14 repelling beads joined by 13 springs into a star with arms of 1, 2, 2, 2, 2 and 4 springs

Classical beads a to n move in three dimensions. Each of the springs ab, bc, cd, ce, cg, ci, ck, ef, gh, ij, kl, lm, mn has the energy r²/2, and each of the 91 pairs of beads adds 1/r, r being their distance. Springs can cross. Enclose the lowest energy E₀.

Bounds are rounded outwards (lower ones down, upper ones up), the best c down, and energies in other dimensions up. Unless stated otherwise, gaps come from the printed bounds.

For any w > 0, 1/r ≥ m(w) − wr²/2 with m = (3/2)w^(1/3), and equality at w = 1/r³. Giving each pair a weight w leaves Σ m(w) plus a quadratic form in the positions, with the matrix Ω = L − L(w), where L is the springs' graph Laplacian and L(w) that of the weights. So Ω ⪰ 0 proves E₀ ≥ Σ m(w).

Equal weights. The degrees are 1, 2, 6, 1, 2, 1, 2, 1, 2, 1, 2, 2, 2, 1, and det(λ − L) = λ(λ − 1)(λ − 2)(λ² − 3λ + 1)³(λ⁵ − 14λ⁴ + 63λ³ − 109λ² + 62λ − 7). Its lowest nonzero root, 0.1484, must cover the eigenvalue 14w of L(w), so w = 0.0106 and E₀ ≥ 29.98.

Paths. There are 13, 22, 27, 16, 9, 4 pairs at graph distances D = 1, 2, 3, 4, 5, 6. Try w = c/D³. By Cauchy–Schwarz a pair's r² is at most D times the sum of r² along a shortest path, so it loads each spring there by c/D², shared equally among such paths. The loads, divided by c, are
ck: 1 + 6/4 + 10/9 + 10/16 + 9/25 + 4/36 = 4.7072
bc ce cg ci: 1 + 6/4 + 9/9 + 5/16 + 2/25 + 1/36 = 3.9203
kl: 1 + 2/4 + 7/9 + 10/16 + 9/25 + 4/36 = 3.3739
cd: 1 + 5/4 + 5/9 + 1/16 + 1/25 = 2.9081
lm: 1 + 2/4 + 2/9 + 6/16 + 9/25 + 4/36 = 2.5683
ab ef gh ij: 1 + 1/4 + 5/9 + 4/16 + 1/25 + 1/36 = 2.1233
mn: 1 + 1/4 + 1/9 + 1/16 + 5/25 + 4/36 = 1.7347
Loads up to 1 keep Ω ⪰ 0, so c ≈ 0.2124. The unrounded c gives m ≈ 0.8950, 0.4475, 0.2983, 0.2238, 0.1790, 0.1492 and E₀ ≥ 35.32. Testing Ω directly allows c = 0.3255, for 40.72.

Free weights. E is convex in the Gram matrix of the beads, so its minimum in 13 dimensions is easy to find, and its unrounded distances give the best w, here rounded down.
pairs | D | r | w | m | r in 3D
ab ef gh ij | 1 | 1.250 | 0.511 | 1.1992 | 1.25–1.26
bc ce cg ci | 1 | 1.717 | 0.197 | 0.8728 | 1.70–1.76
cd | 1 | 1.365 | 0.393 | 1.0987 | 1.33
ck | 1 | 1.932 | 0.138 | 0.7751 | 1.96
kl | 1 | 1.554 | 0.266 | 0.9647 | 1.56
lm | 1 | 1.365 | 0.393 | 1.0987 | 1.37
mn | 1 | 1.162 | 0.637 | 1.2906 | 1.16
ac cf ch cj | 2 | 2.967 | 0.0382 | 0.5052 | 2.95–3.03
bd de dg di | 2 | 2.336 | 0.0783 | 0.6417 | 2.08–3.03
be bg bi eg ei gi | 2 | 2.648 | 0.0538 | 0.5663 | 2.37–3.44
bk ek gk ik | 2 | 2.929 | 0.0397 | 0.5117 | 2.70–3.69
cl | 2 | 3.486 | 0.0236 | 0.4303 | 3.53
dk | 2 | 2.456 | 0.0675 | 0.6107 | 2.19
km | 2 | 2.919 | 0.0401 | 0.5134 | 2.93
ln | 2 | 2.527 | 0.0619 | 0.5934 | 2.53
ad df dh dj | 3 | 3.423 | 0.0249 | 0.4380 | 3.15–4.28
ae ag ai bf bh bj eh ej fg fi gj hi | 3 | 3.696 | 0.0198 | 0.4058 | 3.33–4.69
ak fk hk jk | 3 | 3.992 | 0.0157 | 0.3756 | 3.70–4.94
bl el gl il | 3 | 4.306 | 0.0125 | 0.3481 | 4.03–5.24
cm | 3 | 4.851 | 0.00876 | 0.3092 | 4.89
dl | 3 | 3.836 | 0.0177 | 0.3909 | 3.55
kn | 3 | 4.082 | 0.0147 | 0.3674 | 4.09
af ah aj fh fj hj | 4 | 4.567 | 0.0104 | 0.3274 | 4.05–5.94
al fl hl jl | 4 | 5.207 | 0.00708 | 0.2880 | 4.79–6.48
bm em gm im | 4 | 5.593 | 0.00571 | 0.2681 | 5.30–6.60
cn | 4 | 6.013 | 0.0046 | 0.2495 | 6.06
dm | 4 | 5.129 | 0.0074 | 0.2923 | 4.83
am fm hm jm | 5 | 6.397 | 0.00381 | 0.2343 | 5.93–7.83
bn en gn in | 5 | 6.713 | 0.0033 | 0.2233 | 6.41–7.76
dn | 5 | 6.254 | 0.00408 | 0.2397 | 5.96
an fn hn jn | 6 | 7.458 | 0.00241 | 0.2011 | 6.96–8.98
Ω has the diagonal 0.306, 0.932, 4.491, 0.098, 0.932, 0.306, 0.932, 0.306, 0.932, 0.306, 1.252, 1.159, 0.876, 0.255, and exact elimination finds only the positive pivots 0.306, 0.151, 0.841, 0.002, 0.698, 0.001, 0.651, 0.001, 0.572, 0.001, 0.262, 0.168, 0.01. So E₀ ≥ 43.88. Weights of 14 digits (0.02 s) give 43.90, and with the best of 150 descents in 3D,
43.90 ≤ E₀ ≤ 44.33.

Relative to the upper bound, the gap is 32% with equal weights, 20% with paths, 8.1% with the best c and 0.97% with free weights. The relaxed optimum spans 5 dimensions (numerically), with Σx² = 71.7, 13.9, 13.9, 13.9, 2.63 along its principal axes. The trial has Σx² = 81.0, 23.5, 13.8. Of the gap, from unrounded values, 0.2% is the quadratic form Ω, and the tangents lose 99.8%, led by the rows of ae (17.5%), bd (15.4%) and be (15.2%). The best energies found in 1D (56.80) and in 2D (45.43) obey the same bound.